Onsager's bound for 50 line charges in an anisotropic harmonic trap

50 classical line charges (or point vortices) move in a plane: 30 of kind A (charge q = 1) and 20 of kind B (charge q = 4). A pair at distance r has the energy −qq′ ln r, and the trap gives each particle q(2x² + 3y²)/2. Enclose the lowest energy E₀.

Bounds are rounded outwards (lower ones down, upper ones up). Gaps come from the printed bounds.

Onsager's idea is to smear each charge over a disc of radius a. By Newton's theorem that can only lower the repulsions, and it adds the self-energy q²(1/8 − ½ ln a). The result is a charged fluid, whose energy is convex in its density, so it can't lie below the fluid's equilibrium.

The fluid. A uniform ellipse with charge Q = 110 and semi-axes X, Y has the inner field 2Q(x/X, y/Y)/(X + Y). To cancel the trap it needs X(X + Y) = 110 and Y(X + Y) = 220/3. So (X + Y)² = 550/3, X = 8.124 and Y = 5.416. Its energy is Q²[3/8 − ½ ln((X + Y)/2)] = 12100[3/8 − ¼ ln(275/6)] = −7033.1602.

Smearing also raises a particle's trap energy by (5/8)qa². The two costs are least at a² = (2/5)q, when the disc has the fluid's density, and then total q²(3/8 − ½ ln a). The table uses the unrounded a.
kind | a | cost each | cost in all
A | 0.6325 | 0.604073 | 18.1222
B | 1.2649 | 4.119985 | 82.3997
Subtracting 100.5219 gives E₀ ≥ −7133.683.

The best of 300 numerical descents gives −7133.683 ≤ E₀ ≤ −7132.930. Smearing adds 35.00 to each of its second moments Σqx², which the table compares with the fluid's.
axis | fluid's edge | farthest particle | fluid's moment | crystal's | smeared crystal's
x | 8.12 | 7.60 | 1815 | 1780 | 1815
y | 5.42 | 4.86 | 806.7 | 771.9 | 806.9

Overlapping discs account for 11.3% of the gap (uncertified, from unrounded values): 20 AA pairs within 1.26, the closest at 1.06 (1.3%); 57 AB pairs within 1.90, the closest at 1.67 (5.5%) and 25 BB pairs within 2.53, the closest at 2.26 (4.5%). The rest is the smeared crystal's energy above the fluid's. Relative to Σq² = 350, the gap is 0.22%. Other shapes, each at its best size, do no better:
smearing | lower bound | gap
hollow rings | −7150.6 | 5.0%
Gaussian clouds | −7140.44 | 2.1%
discs of one radius, 1.128 | −7143.4 | 3.0%